From DQG towards DQG+T1+T2, one inequality at a time: triplet CrS, (8e, 8o)

The bond length is set to 2.00 Å. H is the Coulomb Hamiltonian of 8 electrons in the 8 natural orbitals of a ³A₂ CASSCF/def2-TZVP solution, with 16 inner orbitals (10 a₁, 3 b₁, 3 b₂) kept full. This finite model is defined by its integrals in double precision, and its lower bounds say nothing about the continuum.

Orbitals (C2v labels; main atomic weights):
1 (a₁): σ on Cr; Cr 3d 64%, Cr 4s 28%
2 (b₁), 3 (b₂): π; S 3p 74%, Cr 3d 25%
4 (a₁), 5 (a₂): Cr 3dδ
6 (b₁), 7 (b₂): π*; Cr 3d 73%, S 3p 26%
8 (a₁): σ*; Cr 4s 44%, Cr 3d 32%

The determinant Φ with occupations |22211000⟩ and unpaired spins up lies at −1440.6523 hartree. E is H's lowest triplet eigenvalue, in millihartree (mEh) from there, and −E will be called the correlation energy. Starting from the DQG lower bound, how much does each short violated inequality of type T1 or T2 buy?

Energy bounds are rounded outwards (lower ones down, upper ones up). The gaps and percentages that follow come from the printed numbers.

⟨H⟩ is linear in the one- and two-electron density matrices (the moments), so its minimum under conditions that every state obeys is a lower bound, here certified in interval arithmetic. The minimizing moments are called the optimum. With annihilators a, occupations n = a†a and their total N, ⟨B†B⟩ ≥ 0 for any linear combination B of monomials aa (D), a†a† (Q) or a†a (G). For aaa (T1) or a†aa (T2), the three-electron terms cancel in ⟨B†B + BB†⟩ ≥ 0. With S_z = S = 1, the sum rules are ⟨X(N↑ − 5)⟩ = ⟨X(N↓ − 3)⟩ = ⟨XS₊⟩ = 0 for X = 1 or a†a.

Full CI (600 ³A₂ functions) gives a state Ψ with the leading weights |22211000⟩ 0.685, |21211100⟩ 0.043, |22111010⟩ 0.043, |21111110⟩ 0.038, |12211001⟩ 0.037, |02211002⟩ 0.024 and occupations 1.820, 1.810, 1.810, 0.997, 0.997, 0.194, 0.194, 0.177. Ψ proves E ≤ −190.40 and is numerically exact, so a lower bound's gap to that is its own slack. DQG gives E ≥ −213.05, a gap of 12% of the correlation energy, and DQG+T1+T2 gives E ≥ −194.24 (2.0%, in 5.7 s). Each step below finds a few monomials that expose a violation in the last optimum, imposes the condition on all their combinations (a small block of its matrix), and minimizes again. Progress is given as a share of the way from DQG to DQG+T1+T2. Moments are uncertified, and those of the DQG optimum include the occupations 1.770, 1.780, 1.780, 0.978, 0.978, 0.252, 0.252, 0.211.

Step 1. The optimum violates T1 on orbitals 4, 5 [Cr 3dδ] and 6, 7 [π*]. Take B₁ = a₇↑a₆↑a₅↓ and B₂ = a₅↓a₅↑a₄↑ (braces are anticommutators).
rounded mean of | Ψ | DQG
{B₁†, B₁} = n₅↓n₆↑n₇↑ + (1−n₅↓)(1−n₆↑)(1−n₇↑) = 1 − n₅↓ − n₆↑ − n₇↑ + n₅↓n₆↑ + n₅↓n₇↑ + n₆↑n₇↑ | 0.757 | 0.731
{B₂†, B₂} = n₄↑n₅↑n₅↓ + (1−n₄↑)(1−n₅↑)(1−n₅↓) | 0.004 | 0.013
{B₁†, B₂} = [n₅↓ + (1−n₅↓)]a†₆↑a†₇↑a₅↑a₄↑ = a†₆↑a†₇↑a₅↑a₄↑ | −0.043 | −0.141
In the last column the cross term's size exceeds the Cauchy–Schwarz limit √(0.731×0.013) = 0.097. For B = B₁ + 4B₂, ⟨B†B + BB†⟩ = 0.731 + 16×0.013 − 8×0.141 = −0.189, against 0.477 in Ψ. Then E ≥ −212.95, up by 0.10, and 0.5% of the way.

Step 2. The optimum violates T1 on orbitals 4, 5 [Cr 3dδ] and 6, 7 [π*]. Take B₁ = a₇↑a₆↑a₄↓ and B₂ = a₅↑a₄↓a₄↑.
rounded mean of | Ψ | after step 1
{B₁†, B₁} = n₄↓n₆↑n₇↑ + (1−n₄↓)(1−n₆↑)(1−n₇↑) = 1 − n₄↓ − n₆↑ − n₇↑ + n₄↓n₆↑ + n₄↓n₇↑ + n₆↑n₇↑ | 0.757 | 0.737
{B₂†, B₂} = n₄↑n₄↓n₅↑ + (1−n₄↑)(1−n₄↓)(1−n₅↑) | 0.004 | 0.005
{B₁†, B₂} = −[n₄↓ + (1−n₄↓)]a†₆↑a†₇↑a₅↑a₄↑ = −a†₆↑a†₇↑a₅↑a₄↑ | 0.043 | 0.133
In the last column the cross term's size exceeds the Cauchy–Schwarz limit √(0.737×0.005) = 0.061. For B = B₁ − 4B₂, ⟨B†B + BB†⟩ = 0.737 + 16×0.005 − 8×0.133 = −0.247, against 0.477 in Ψ. Then E ≥ −212.77, up by 0.18, and 1.5% of the way.

Step 3. The optimum violates T1 on orbitals 4 [Cr 3dδ] and 6 [π*]. For B = a₆↑a₄↓a₄↑, {B†, B} = n₄↑n₄↓n₆↑ + (1−n₄↑)(1−n₄↓)(1−n₆↑) = 1 − n₄↑ − n₄↓ − n₆↑ + n₄↑n₄↓ + n₄↑n₆↑ + n₄↓n₆↑ has the mean 0.001 in Ψ, but −0.007 in that optimum. Then E ≥ −212.76, up by 0.01, and 1.5% of the way.

Step 4. The optimum violates T1 on orbitals 5 [Cr 3dδ] and 6 [π*]. For B = a₆↑a₅↓a₅↑, {B†, B} = n₅↑n₅↓n₆↑ + (1−n₅↑)(1−n₅↓)(1−n₆↑) = 1 − n₅↑ − n₅↓ − n₆↑ + n₅↑n₅↓ + n₅↑n₆↑ + n₅↓n₆↑ has the mean 0.001 in Ψ, but −0.013 in that optimum. Then E ≥ −212.69, up by 0.07, and 1.9% of the way.

Step 5. The optimum violates T1 on orbitals 5 [Cr 3dδ] and 7 [π*]. For B = a₇↑a₅↓a₅↑, {B†, B} = n₅↑n₅↓n₇↑ + (1−n₅↑)(1−n₅↓)(1−n₇↑) = 1 − n₅↑ − n₅↓ − n₇↑ + n₅↑n₅↓ + n₅↑n₇↑ + n₅↓n₇↑ has the mean 0.001 in Ψ, but −0.007 in that optimum. Then E ≥ −212.69, with no visible gain.

Step 6. The optimum violates T1 on orbitals 4 [Cr 3dδ] and 7 [π*]. For B = a₇↑a₄↓a₄↑, {B†, B} = n₄↑n₄↓n₇↑ + (1−n₄↑)(1−n₄↓)(1−n₇↑) = 1 − n₄↑ − n₄↓ − n₇↑ + n₄↑n₄↓ + n₄↑n₇↑ + n₄↓n₇↑ has the mean 0.001 in Ψ, but −0.011 in that optimum. Then E ≥ −212.64, up by 0.05, and 2.2% of the way.

Step 7. The optimum violates T2 on orbitals 4 [Cr 3dδ] and 8 [σ*]. For B = a†₈↓a₄↓a₄↑, {B†, B} = n₄↑n₄↓(1−n₈↓) + (1−n₄↑)(1−n₄↓)n₈↓ = n₈↓ + n₄↑n₄↓ − n₄↑n₈↓ − n₄↓n₈↓ has the mean 0.001 in Ψ, but −0.005 in that optimum. Then E ≥ −212.63, up by 0.01, and 2.2% of the way.

Step 8. The optimum violates T2 on orbitals 5 [Cr 3dδ] and 8 [σ*]. For B = a†₈↓a₅↓a₅↑, {B†, B} = n₅↑n₅↓(1−n₈↓) + (1−n₅↑)(1−n₅↓)n₈↓ = n₈↓ + n₅↑n₅↓ − n₅↑n₈↓ − n₅↓n₈↓ has the mean 0.001 in Ψ, but −0.009 in that optimum. Then E ≥ −212.59, up by 0.04, and 2.4% of the way.

Some later steps, taken in the same way:
step | type | the block's lowest eigenvalue | E ≥ | of the way | gap over −E
10 | T1 | −0.0051 | −212.53 | 2.8% | 12%
15 | T1 | −0.0025 | −212.33 | 3.8% | 12%
20 | T1 | −0.0018 | −212.22 | 4.4% | 11%
30 | T2 | −0.0035 | −211.87 | 6.3% | 11%
40 | T1 | −0.0029 | −211.75 | 6.9% | 11%

At step 10, withdrawing the block of step 1, 2, 3, 4, 5, 6, 7 or 8 would cost 0.28, 0.29, 0.04, 0.04, under 0.01, 0.05, 0.05 or 0.05 mEh. After step 40, the whole matrices still have an eigenvalue of −0.027 in T1 and −0.034 in T2.